How many s, p, d, f and g electrons does No³⁺ have?

The nobelium ion No³⁺ has 99 electrons and a fixed nucleus, with H = Σᵢ(−½∇ᵢ² − 102/rᵢ) + W (continuum, nonrelativistic, atomic units), where W sums 1/rᵢⱼ over 4851 pairs. Let n count the electrons with orbital angular momentum l. Bound ⟨n⟩ in an exact ground state, of energy E.

Bounds are rounded outwards (lower ones down, upper ones up). The gap and percentages come from the printed numbers.

The Hartree–Fock determinant [Rn] 5f¹³ ²F° gives E ≤ −32787. So for any number t, a lower bound L on H + tn gives, in the ground state, t⟨n⟩ ≥ L − E ≥ L + 32787. Smearing the 99 electrons to Gaussians of width s lowers their repulsion, and their difference from a screening charge (charges q shaped like exp(−r²/a²)) has a positive Coulomb energy. Dropping that square gives Onsager's inequality W ≥ Σᵢu(rᵢ) − D, with u(r) = maxₛ[Σq erf(r/√(a² + s²))/r − 1/(√(2π)s)] and D = ΣΣqq′/√(π(a² + a′²)). That leaves independent electrons, whose lowest levels we add up. At t = 0, (q, a) = (3.7, 0.021), (15.2, 0.075), (38.3, 0.23), (40, 0.73) gives D ≤ 12552.45 (the unrounded sum of self-energies near 260, 1229, 2544, 874 and cross terms near 815, 692, 229, 2715, 935, 2259). At a few radii, with one term for each Gaussian and the smeared electron's self-energy last, adding the terms as rounded:

r | best s | u(r) | screened charge 102 − ru
0.01 | 0.011 | 166 + 225 + 188 + 62 − 36 = 605 | 96.0
0.03 | 0.016 | 110 + 213 + 186 + 62 − 25 = 546 | 85.6
0.1 | 0.034 | 37.0 + 138.9 + 175.0 + 61.4 − 11.7 = 400.6 | 61.9
0.3 | 0.081 | 12.3 + 50.7 + 117.2 + 58.2 − 4.9 = 233.5 | 32.0
1 | 0.28 | 3.70 + 15.20 + 38.30 + 37.18 − 1.42 = 92.96 | 9.0
3 | 1.2 | 1.23 + 5.06 + 12.76 + 13.30 − 0.33 = 32.02 | 5.9

Lower bounds on the filled levels of −½∇² − 102/r + u are 1s² −4612.02, 2s² −823.83, 2p⁶ −802.04, 3s² −218.09, 3p⁶ −206.69, 3d¹⁰ −184.76, 4s² −59.68, 4p⁶ −54.11, 4d¹⁰ −43.52, 4f¹⁴ −28.73, 5s² −14.72, 5p⁶ −12.36, 5d¹⁰ −8.10, 6s² −3.51, 5f¹⁴ −2.90, 6p⁵ −2.85, so E ≥ −20735.77 − 12552.45 ≥ −33289. That gap, 502 or 1.5% of the upper bound's size, gets divided by t, so t can't be small, while a large t distorts the atom.

The term tn shifts every level of one l by t, so t > 0 bounds the count from below and t < 0 from above. Each time the screening is refitted and the levels are refilled. An l that the determinant leaves empty is only lowered. The table has the best t of a round series, and, if that gives information, a smaller and a larger one.

l | t | L | count
s | 150 | −32241 | ≥ 3.6
s | 300 | −31498 | ≥ 4.2
s | 700 | −29898 | ≥ 4.1
s | −20 | −33783 | ≤ 49.8
s | −50 | −35006 | ≤ 44.4
s | −100 | −37575 | ≤ 47.9
p | 100 | −31662 | ≥ 11.2
p | 200 | −30462 | ≥ 11.6
p | 500 | −28514 | ≥ 8.5
p | −20 | −34133 | ≤ 67.3
p | −50 | −35808 | ≤ 60.5
p | −100 | −39119 | ≤ 63.4
d | 20 | −32807 | ≥ −1.0 (no information)
d | 50 | −32212 | ≥ 11.5
d | 100 | −31695 | ≥ 10.9
d | −20 | −34245 | ≤ 72.9
d | −50 | −36011 | ≤ 64.5
d | −100 | −39554 | ≤ 67.7
f | 20 | −32976 | ≥ −9.5 (no information)
f | 50 | −32705 | ≥ 1.6
f | 100 | −32705 | ≥ 0.8
f | −30 | −34606 | ≤ 60.7
f | −70 | −36803 | ≤ 57.4
f | −150 | −42338 | ≤ 63.7
g | −20 | −33708 | ≤ 46.1
g | −50 | −34899 | ≤ 42.3
g | −100 | −37699 | ≤ 49.2

With the s levels raised by 300, (q, a) = (3.7, 0.021), (14.8, 0.075), (36.7, 0.23), (41.5, 0.75) gives D ≤ 12008.90 and, per electron, the lower bounds 1s² −4325.08, 2p⁶ −814.09, 2s² −535.54, 3p⁶ −215.79, 3d¹⁰ −194.46, 4p⁶ −59.78, 4d¹⁰ −49.36, 4f¹⁴ −34.91, 5p⁶ −15.02, 5d¹⁰ −10.58, 5f¹⁴ −4.93, 6p⁶ −3.56, 6d⁷ −2.36, so H + tn ≥ −19488.96 − 12008.90 ≥ −31498. Compared with t = 0, the filling has 1 more in 6p and 7 more in 6d, with 2 fewer in 3s, 2 fewer in 4s, 2 fewer in 5s and 2 fewer in 6s. Hence the s count is ≥ (−31498 + 32787)/300 ≥ 4.2.

With the p levels lowered by 50, (q, a) = (4.6, 0.023), (18.3, 0.089), (42.4, 0.27), (28.4, 1.9) gives D ≤ 10712.95 and, per electron, the lower bounds 1s² −4635.85, 2p⁶ −876.72, 2s² −848.56, 3p⁶ −280.11, 3s² −241.53, 3d¹⁰ −208.45, 4p⁶ −126.65, 4s² −82.19, 5p⁶ −81.74, 4d¹⁰ −66.19, 6p⁶ −64.61, 7p⁶ −56.79, 8p⁶ −53.30, 9p⁶ −51.90, 4f¹⁴ −51.49, 10p⁶ −51.27, 11p³ −50.92, so H + tn ≥ −25094.82 − 10712.95 ≥ −35808. Compared with t = 0, the filling has 1 more in 6p, 6 more in 7p, 6 more in 8p, 6 more in 9p, 6 more in 10p and 3 more in 11p, with 2 fewer in 5s, 10 fewer in 5d, 14 fewer in 5f and 2 fewer in 6s. Hence the p count is ≤ (−35808 + 32787)/(−50) ≤ 60.5.

With the f levels raised by 50, (q, a) = (4.5, 0.023), (19.1, 0.086), (33.6, 0.3), (40.5, 0.86) gives D ≤ 11217.37 and, per electron, the lower bounds 1s² −4636.27, 2s² −850.01, 2p⁶ −827.79, 3s² −242.80, 3p⁶ −231.61, 3d¹⁰ −210.41, 4s² −75.52, 4p⁶ −70.16, 4d¹⁰ −60.25, 5s² −21.58, 5p⁶ −19.06, 5d¹⁰ −14.47, 6s² −5.10, 6p⁶ −4.16, 6d¹⁰ −2.59, 5g¹⁷ −1.78, so H + tn ≥ −21486.70 − 11217.37 ≥ −32705. Compared with t = 0, the filling has 17 more in 5g, 1 more in 6p and 10 more in 6d, with 14 fewer in 4f and 14 fewer in 5f. Hence the f count is ≥ (−32705 + 32787)/50 ≥ 1.6.

Taking the best rows, and that each count lies between 0 and 99:

l | determinant | certified
s | 2 + 2 + 2 + 2 + 2 + 2 | 4.2 to 44.4
p | 6 + 6 + 6 + 6 + 6 | 11.6 to 60.5
d | 10 + 10 + 10 | 11.5 to 64.5
f | 14 + 13 | 1.6 to 57.4
g | 0 | 0.0 to 42.3

The lower bounds account for 28.9 of the 99 electrons, or 29%. The table shows a positive mean count for s, p, d and f, and leaves that open for g.